Ground-state bootstrap of a double well coupled to two harmonic modes

On the whole of ℝ³, with ħ = 1, H = ½(p_x² + p_y² + p_z²) + V and
  V = 0.25(x² − 2)² + 0.5(y − x)² + (z − x/2)².
Bound the ground energy E₀ on both sides.

Bounds, including derived ones, are rounded outwards (lower ones down, upper ones up). Widths, growth factors and percentages come from the printed numbers, and keep two significant digits.

Expanded, V = 0.25x⁴ − 0.25x² − xy − xz + 0.5y² + z² + 1. The ground state is invariant under (x, y, z) → (−x, −y, −z). The partial derivatives of V are
  V_x = x³ − 0.5x − y − z
  V_y = −x + y
  V_z = −x + 2z
Stationarity, ⟨[H, O]⟩ = 0, gives
  O = xp_x: ⟨p_x²⟩ = ⟨x⁴⟩ − 0.5⟨x²⟩ − ⟨xy⟩ − ⟨xz⟩
  O = yp_y: ⟨p_y²⟩ = −⟨xy⟩ + ⟨y²⟩
  O = zp_z: ⟨p_z²⟩ = −⟨xz⟩ + 2⟨z²⟩
  O = xp_y − yp_x: −⟨x³y⟩ − ⟨x²⟩ + 1.5⟨xy⟩ + ⟨y²⟩ + ⟨yz⟩ = 0
  O = xp_z − zp_x: −⟨x³z⟩ − ⟨x²⟩ + 2.5⟨xz⟩ + ⟨yz⟩ + ⟨z²⟩ = 0
So E₀ = ⟨ε⟩, with ε = 0.75x⁴ − 0.5x² − 2xy − 2xz + y² + 2z² + 1.

Every state has ⟨O†O⟩ ≥ 0, and the ground state also has ⟨O†[H, O]⟩ ≥ 0, as O cannot lower its energy. For O = ∂_x + W, with a polynomial W, these are ⟨P⟩ ≥ 0 and ⟨N⟩ ≥ 0, where
  P = xV_x + W² − W_x, N = ½V_xx − 2WV_x + 0.5|∇W|², and likewise in the other variables.

From below:
  O = ∂_x + 0.95x − 0.59y − 0.46z: P₁ = x⁴ + 0.4025x² − 2.121xy − 1.874xz + 0.3481y² + 0.5428yz + 0.2116z² − 0.95
  O = ∂_y − 0.59x + 0.77y − 0.13z: P₂ = 0.3481x² − 1.9086xy + 0.1534xz + 1.5929y² − 0.2002yz + 0.0169z² − 0.77
  O = ∂_z − 0.46x − 0.13y + 1.3z: P₃ = 0.2116x² + 0.1196xy − 2.196xz + 0.0169y² − 0.338yz + 3.69z² − 1.3
  ε − 0.5P₁ − 0.5P₂ − 0.5P₃ = 0.25x⁴ − 0.9811x² − 0.045xy − 0.0417xz + 0.02105y² − 0.0023yz + 0.04075z² + 2.51
This equals 1.45 + Σ vᵀGv, where the positive pivots of G's Gaussian elimination show that it is a sum of squares:
  v = (x², 1), G = [0.25, −0.51055; −0.51055, 1.06], pivots ≈ 0.25, 0.017
  v = (z, y, x), G = [0.04075, −0.00115, −0.02085; −0.00115, 0.02105, −0.0225; −0.02085, −0.0225, 0.04], pivots ≈ 0.041, 0.021, 0.0040
Hence E₀ ≥ 1.45.

Give weight 1 to x and weight 2 to y, z and each momentum. Both conditions, for all O up to a total weight, and stationarity, for products of two such O, form a semidefinite program in the moments. Its least and greatest ⟨H⟩ bound E₀, and its duals are checked exactly. The width between the bounds is relative to the zero-point energy, E₀ − min V ≈ 2.11.

constraints | free moments | lower | upper | width | seconds
⟨V⟩ with position moments only | 7 | 0 | none | — | 0.007
weight 2, without ⟨O†[H, O]⟩ ≥ 0 | 6 | 1.50 | none | — | 0.01
weight 2 (8 operators) | 6 | 1.50 | 2.27 | 0.36 | 0.02
weight 3 (14 operators) | 15 | 2.033 | 2.27 | 0.11 | 0.04
weight 4 (35 operators) | 31 | 2.10796 | 2.122 | 0.0067 | 0.2
weight 5 (56 operators) | 69 | 2.1085277 | 2.108587 | 2.8×10⁻⁵ | 1
weight 6 (112 operators) | 107 | 2.10853756 | 2.10853757 | 4.7×10⁻⁹ | 11

Trial states give E₀ ≤ 2.29 (Hartree product) and E₀ ≤ 2.10853808 (24 oscillator states a variable). The bootstrap's upper bound passes the first at weight 2.

With constraints left out at weight 5, each bound's distance from the opposite end of the best interval, [2.10853756, 2.10853757], grows by the factor in brackets:

restriction | lower | upper
momenta appear in no product | 2.057 (×5200) | 2.24 (×2700)
no O above weight 2 mixes variables | 2.097 (×1200) | 2.157 (×980)
no O above weight 2 mixes three variables | 2.108500 (×3.8) | 2.10903 (×10)
⟨O†O⟩ only to weight 4 | 2.10836 (×18) | 2.1100 (×30)
no O of weight 5 acts on y | 2.10842 (×12) | 2.1102 (×34)

The same constraints bound other means. The further columns are uncertified.

mean of | certified at weight 5 | a loose optimum at weight 2, without ⟨O†[H, O]⟩ ≥ 0 | Hartree product state
x² | [1.22558, 1.22576] | 2.032 | 1.49
y² | [1.38773, 1.38801] | 2.12 | 1.72
z² | [0.59176, 0.59183] | 0.78 | 0.66
xy | [0.96947, 0.96971] | 1.73 | 1.22
yz | [0.45871, 0.45885] | 0.83 | 0.61
xz | [0.51075, 0.51087] | 0.90 | 0.61
x⁴ | [2.81402, 2.81460] | 4.127 | 3.53
p_x² | [0.72099, 0.72115] | 0.49 | 0.96

The loose optimum has ⟨x⁴⟩/⟨x²⟩² = 1.00, as if |x| took a single value, while the true ratio is in [1.872, 1.874]. The covariance of x and y is in [0.96947, 0.96971], so they are correlated. A Gaussian with variances 0.25, 0.5 and 0.35, centred at (−1.1, −1.1, −0.56), gives E₀ ≤ 2.302, above the best upper bound by 9.2% of the zero-point energy.